Choosing moments to bound the energy of a nine-site piece of the triangular lattice in the Hubbard model

The sites, with one orbital each, lie on a triangular grid:

 1   2   3   4
   5       6
     7   8   9

The 12 nearest-neighbour bonds are 1–2–3–4, 7–8–9, 1–5, 2–5, 3–6, 4–6, 5–7, 6–8 and 6–9. The Hamiltonian is H = −t Σ hᵢⱼ + U Σ nᵢ↑nᵢ↓, where hᵢⱼ = Σσ (c†ᵢσ cⱼσ + h.c.) hops along a bond. Here t = 1 and U = 3, so energies are in units of t.

E₀ is the lowest energy of this finite lattice model with six electrons. Which of nine families of constraints raise a lower bound on it most?

Bounds are rounded outwards (lower ones down, upper ones up). Unless stated otherwise, gaps and percentages come from the printed numbers.

The one-electron levels are −2.807, −2.077, −1.414, −0.211, 0.514, 1, 1.414, 1.581 and 2, so six free electrons close a shell below a gap of 1.203, at a total of −12.60. With the interaction, the best determinant found gives E₀ ≤ −9.5425, and a Lanczos vector of spin 0 over 7056 determinants gives E₀ ≤ −10.2872. Their difference, 0.7447, serves as the correlation energy.

A ground state makes the matrix ⟨A†B⟩ positive semidefinite for A, B in any list of operators, and has ⟨A†(Σnᵢ − 6)⟩ = 0, so the least ⟨H⟩ under these conditions is a lower bound. The first list has 1, cᵢσ, nᵢ, nᵢ↑nᵢ↓, cᵢ↑cᵢ↓, the spins Sᵢ and their adjoints. Averaging over spin rotations leaves 270 unknown moments, and the bound is −12.5963, which up to rounding is no better than dropping the interaction. No state has the optimal moments found. They make site 8 empty, single and double with probabilities p₀ = 0.170, p₁ = 0.830 and p₂ = 0.000, for which Cauchy–Schwarz limits √(⟨h₆₈⟩² + ⟨h₇₈⟩² + ⟨h₈₉⟩²) to √(8p₁)(√p₀ + √p₂) = 1.06, yet they have √(0.890² + 1.112² + 1.239²) = 1.89.

At site 2 the equations of motion are
  [c₂↑, H] = −c₁↑ − c₃↑ − c₅↑ + 3n₂↓c₂↑,
  [n₂↓c₂↑, H] = 3n₂↓c₂↑ − (n₂↓c₁↑ − S⁻₂c₁↓ + c†₁↓c₂↑c₂↓) − (n₂↓c₃↑ − S⁻₂c₃↓ + c†₃↓c₂↑c₂↓) − (n₂↓c₅↑ − S⁻₂c₅↓ + c†₅↓c₂↑c₂↓).
They suggest some of these nine candidates, each taken together with adjoints, spin-rotated images and i ↔ j:
- Hubbard operators: nᵢ↓cᵢ↑ on the 9 sites
- bond hops: c†ᵢσ cⱼσ′ on the 12 bonds
- spin-dressed electrons: Sᶻᵢcⱼ↑ + S⁻ᵢcⱼ↓ on the 12 bonds
- pair-dressed holes: c†ⱼ↓cᵢ↑cᵢ↓ on the 12 bonds
- electron triples: cᵢ↑cᵢ↓cⱼ↑ on the 12 bonds
- spin-dressed Hubbard operators: Sᶻᵢ(nⱼ↓ − ½)cⱼ↑ + S⁻ᵢ(nⱼ↑ − ½)cⱼ↓ on the 12 bonds
- distant spin dressings: Sᶻᵢcₖ↑ + S⁻ᵢcₖ↓ on the 13 pairs i, k two bonds apart
- distant pair dressings: c†ₖ↓cᵢ↑cᵢ↓ on the 13 pairs i, k two bonds apart
- three-site density matrices: ρ ⪰ 0 on the 16 connected triples

Each round tries every candidate left. The table gives the share of the remaining gap that it closes, and the best is kept. A row ends when its family is kept. We stop after four rounds. Figures for sets whose bounds aren't printed use unrounded values.

candidate | round 1 | round 2 | round 3 | round 4
Hubbard operators | 84%
bond hops | 75% | 26% | 10% | 7%
spin-dressed electrons | 0% | 69%
pair-dressed holes | 57% | 28% | 17% | 14%
electron triples | 0% | 0% | 0.1% | <0.1%
spin-dressed Hubbard operators | 0% | 38% | 36% | 47%
distant spin dressings | 0% | 51% | 43%
distant pair dressings | 3% | 17% | 7% | 7%
three-site density matrices | 74% | 50% | 38% | 30%

round | added | moments | largest block | seconds for the kept set | E₀ ≥ | gap/correlation energy
1 | Hubbard operators | 378 | 18 | 0.09 | −10.6651 | 51%
2 | spin-dressed electrons | 938 | 42 | 0.5 | −10.4033 | 16%
3 | distant spin dressings | 2005 | 68 | 4.4 | −10.3537 | 8.9%
4 | spin-dressed Hubbard operators | 3319 | 92 | 14 | −10.3227 | 4.8%

The spin-dressed electrons work together with the Hubbard operators: they raise the bound by under 0.001 in round 1, but by 0.2618 in round 2. Once the Hubbard operators are in, the gain from bond hops falls from 1.723 to 0.099. Leaving one family out of the final set multiplies its gap by 64 (Hubbard operators), 3.6 (spin-dressed electrons), 2.1 (distant spin dressings) and 1.87 (spin-dressed Hubbard operators).

Here are some uncertified moments of the optima found, beside the trial state's. Spin correlations are left out where the energy needn't fix them yet.

moment | round 1 | round 2 | round 4 | trial state
⟨n₁⟩ | 0.599 | 0.594 | 0.594 | 0.594
⟨n₂⟩ | 0.680 | 0.677 | 0.677 | 0.676
⟨n₃⟩ | 0.698 | 0.715 | 0.724 | 0.726
⟨n₄⟩ | 0.620 | 0.637 | 0.643 | 0.645
⟨n₅⟩ | 0.696 | 0.697 | 0.699 | 0.701
⟨n₁↑n₁↓⟩ | 0.030 | 0.038 | 0.041 | 0.042
⟨n₂↑n₂↓⟩ | 0.048 | 0.062 | 0.065 | 0.067
⟨n₃↑n₃↓⟩ | 0.045 | 0.067 | 0.074 | 0.076
⟨n₄↑n₄↓⟩ | 0.027 | 0.041 | 0.046 | 0.048
⟨n₅↑n₅↓⟩ | 0.054 | 0.069 | 0.071 | 0.074
⟨h₁₂⟩ | 1.150 | 1.119 | 1.122 | 1.126
⟨h₁₅⟩ | 1.099 | 1.145 | 1.151 | 1.159
⟨h₂₃⟩ | 0.733 | 0.755 | 0.750 | 0.733
⟨h₂₅⟩ | 0.990 | 1.030 | 1.037 | 1.050
⟨h₃₄⟩ | 1.198 | 1.202 | 1.219 | 1.229
⟨S₁·S₂⟩ | – | −0.166 | −0.165 | −0.165
⟨S₁·S₅⟩ | – | −0.174 | −0.176 | −0.178
⟨S₂·S₃⟩ | – | −0.068 | −0.073 | −0.068
⟨S₂·S₅⟩ | – | −0.138 | −0.141 | −0.142

The mean occupations per one-electron orbital, each rounded on its own, are:

level | round 1 | round 2 | round 4 | trial state
−2.807 | 1.945 | 1.958 | 1.945 | 1.944
−2.077 | 1.882 | 1.915 | 1.925 | 1.932
−1.414 | 1.687 | 1.828 | 1.870 | 1.887
−0.211 | 0.392 | 0.126 | 0.089 | 0.064
0.514 | 0.070 | 0.058 | 0.051 | 0.045
1.000 | 0.012 | 0.039 | 0.037 | 0.039
1.414 | 0.008 | 0.026 | 0.027 | 0.028
1.581 | 0.001 | 0.028 | 0.032 | 0.035
2.000 | 0.002 | 0.020 | 0.024 | 0.027

With the multipliers checked in interval arithmetic, the families kept give −10.3227 ≤ E₀ ≤ −10.2872. For other values of U, here is the bracket with the first list and Hubbard operators, and the share of it that one more family closes.

U | −8 | −2 | 1 | 2 | 4 | 8 | 16
E₀ ≤ | −27.647 | −15.073 | −11.662 | −10.901 | −9.791 | −8.565 | −7.595
E₀ ≥ | −28.343 | −15.280 | −11.720 | −11.102 | −10.341 | −9.608 | −9.067
bond hops | 0% | 4% | 5% | 21% | 27% | 24% | 20%
spin-dressed electrons | 12% | 42% | 66% | 68% | 70% | 69% | 68%
pair-dressed holes | 16% | 21% | 29% | 30% | 25% | 15% | 7%
electron triples | 0% | 0% | 0% | 0% | 0% | 0% | 0%
spin-dressed Hubbard operators | 9% | 12% | 31% | 35% | 39% | 44% | 50%
distant spin dressings | 4% | 29% | 49% | 51% | 49% | 40% | 28%
distant pair dressings | 6% | 18% | 20% | 19% | 14% | 8% | 4%
three-site density matrices | 9% | 17% | 36% | 46% | 52% | 55% | 58%